Bosons with three-body repulsion on the Kekulé honeycomb lattice at filling 2

Each site of the infinite Kekulé honeycomb lattice (disjoint hexagons, joined by link bonds) holds any number of bosons, n = b†b. A site has 2 hexagon bonds and 1 link bond.
H = −Σ_hexagon K_ij − ½ Σ_link K_ij + Σ u_i, with K_ij = b_i†b_j + h.c. and u = −2n(n − 1) + (10/3)n(n − 1)(n − 2).
Bound e, the lowest energy per site at mean density ⟨n⟩ = 2.

Bounds and percentage ranges are rounded outwards (lower ends down, upper ends up). Gaps and other percentages come from the printed numbers.

Anderson's bound writes H as a sum of overlapping cluster Hamiltonians h, each at least its lowest level. Single bonds need no chemical potential here. Each h conserves N = Σ n, so small N can be diagonalized (levels at or near the minimum are rounded down, to certified floors). For the tail of large N, h is bounded by a sum of one-site floors, since ±K_ij ≤ n_i + n_j.
A hexagon bond has h = −K₁₂ + 0.4(u₁ + u₂). On |2, 2⟩, |3, 1⟩, |4, 0⟩ (symmetrized) it is [−3.2, −2√3, 0; −2√3, 3.2, −2; 0, −2, 22.4]. For N = 0…4 the lowest levels are 0, −1, −2.954, −4.016, −4.74. For whole n the floor is (4/3)n³ − 4.8n² + (37/15)n ≥ 3n − 9.6 on each end, so h ≥ 3N − 19.2, which is at least −4.2 from N = 5 on.
A link bond has 1/2 times the h of a hexagon bond.
So e ≥ −4.74 + 1/2 × (−2.37) ≥ −5.925.

For the star of bonds around a site, let h be 0.69u − 2.27n at the centre, plus the mean of 0.29u − 0.65n − K over its 2 hexagon neighbours, plus 0.02u + 0.1n − 0.25K for its link neighbour. For N = 0…12 the lowest levels are 0, −2.521, −7.534, −8.298, −9.297, −10.032, −10.758, −10.789, −10.8402, −10.601, −9.909, −8.795, −7.15. For whole n the floor is 2.3n³ − 8.28n² + 2.46n ≥ 2n − 13.8 on the centre, (29/60)n³ − 1.74n² + (259/600)n ≥ 2n − 7.315 on each of 2 tips and (1/15)n³ − 0.24n² + (7/300)n ≥ 2n − 7.55 on one tip, so h ≥ 2N − 35.98, which is at least −9.98 from N = 13 on. The stars add up to H with u replaced by u − 2.82n, so e ≥ 5.64 − 10.8402 ≥ −5.201.

Trial states bound e from above. The best Gutzwiller product of one-site states that was found has probabilities P(0), P(1), … ≈ 0.003, 0.098, 0.794, 0.104, 0.001, <0.001, … with |⟨b⟩| = 0.93. From its unrounded amplitudes, on-site energy −2.305 and hopping −2.151 give e ≤ −4.456. Products of clusters of 2 sites, holding 1/2 of the hexagon bonds, give −4.594. Those of 4 sites, holding 2/3 of the hexagon bonds and 1/6 of the link bonds, give −4.659. A pair gas starts from n = 2 everywhere, with energy −4. Exciting a bond to (|3, 1⟩ + |1, 3⟩)/√2 costs Δ = 16, with matrix element τ = 2√3 and √3 on hexagon and link bonds. Let ψ be the square root of a distribution that excites disjoint bonds with weight y² each, y = 0.19 and 0.093. As ψ ≥ 0 and no off-diagonal element of H is positive, other hops can be dropped, and a bond that is excited with probability w adds at most w(Δ − 2τ/y). The monomer–dimer recursion gives w ≥ 0.03213 and 0.007508. With 1 and 1/2 bonds per site that adds at most −0.737, so e ≤ −4.737.

In the table, a cluster's bonds first have equal weights within a class, each with its share of its ends. Then each u, n and bond gets its own weight. The chemical potential is optimized for every entry. Sectors up to the listed N are certified one by one, on symmetric states, which hold the lowest level by Perron–Frobenius. A double star is a bond and every bond that touches it. Gaps from the reweighted bounds to −4.737 are relative to T = 1.31, the size of the retained hopping energy in the pair gas.
clusters | sites | N ≤ | states in the largest sector | e ≥ (equal) | e ≥ (reweighted) | gap | seconds
bonds | 2, 2 | 24 | 13 | −5.925 | −5.925 | 91% | 0.2
stars | 4 | 12 | 252 | −5.278 | −5.200 | 35% | 0.5
double stars | 6, 6 | 21 | 32890 | −5.184 | −5.066 | 25% | 47
hexagons | 6, 6 | 17 | 4389 | −5.188 | −5.182 | 34% | 2

Once averaged over the lattice's symmetries, a state has the same ⟨n⟩, ⟨u⟩ and ⟨K⟩ throughout each class, and reweighting exploits that. The optimum of the equally weighted double stars has these uncertified averages (leaving out a cluster whose bonds' best weights are nearly 0, where any missing share lies):
part | averages | its best share of the class's u or K
α: 2 sites of degree 3 | ⟨n⟩ = 2.00, ⟨u⟩ = −2.59 | 0.82
β: 2 sites of degree 1 | ⟨n⟩ = 2.00, ⟨u⟩ = −3.01 | 0.13
γ: 2 sites of degree 1 | ⟨n⟩ = 2.00, ⟨u⟩ = −3.30 | 0.04
1 hexagon bond α–α | ⟨K⟩ = 1.71 | 0.49
2 hexagon bonds α–β | ⟨K⟩ = 2.07 | 0.50
2 link bonds α–γ | ⟨K⟩ = 1.70 | 0.99
After reweighting, ⟨u⟩ = −2.71 on sites, ⟨K⟩ = 1.94 on hexagon bonds and ⟨K⟩ = 1.66 on link bonds. Leaving the weights of n, of u or of the bonds unoptimized gives −5.096, −5.168 or −5.133. With all weights free, also making equivalent sites agree on every P(n) up to n = 5 gives −5.064. Thus −5.064 ≤ e ≤ −4.737, and the Gutzwiller bound is too high by 21% to 47% of T.

With the hopping scaled by s, using reweighted hexagons:
s | e ≥ | Gutzwiller e ≤ | its largest |⟨b⟩|
1/4 | −4.074 | −4.000 | 0
1/2 | −4.293 | −4.000 | 0
3/4 | −4.661 | −4.051 | 0.61
5/4 | −5.846 | −5.078 | 1.05
3/2 | −6.626 | −5.817 | 1.12
2 | −8.406 | −7.496 | 1.19
As e is concave in s, the true hopping energy at s = 1 is at least (−8.406 + 4.737)/1 = −3.669 and at most (−4.737 + 4.293)/0.5 = −0.888.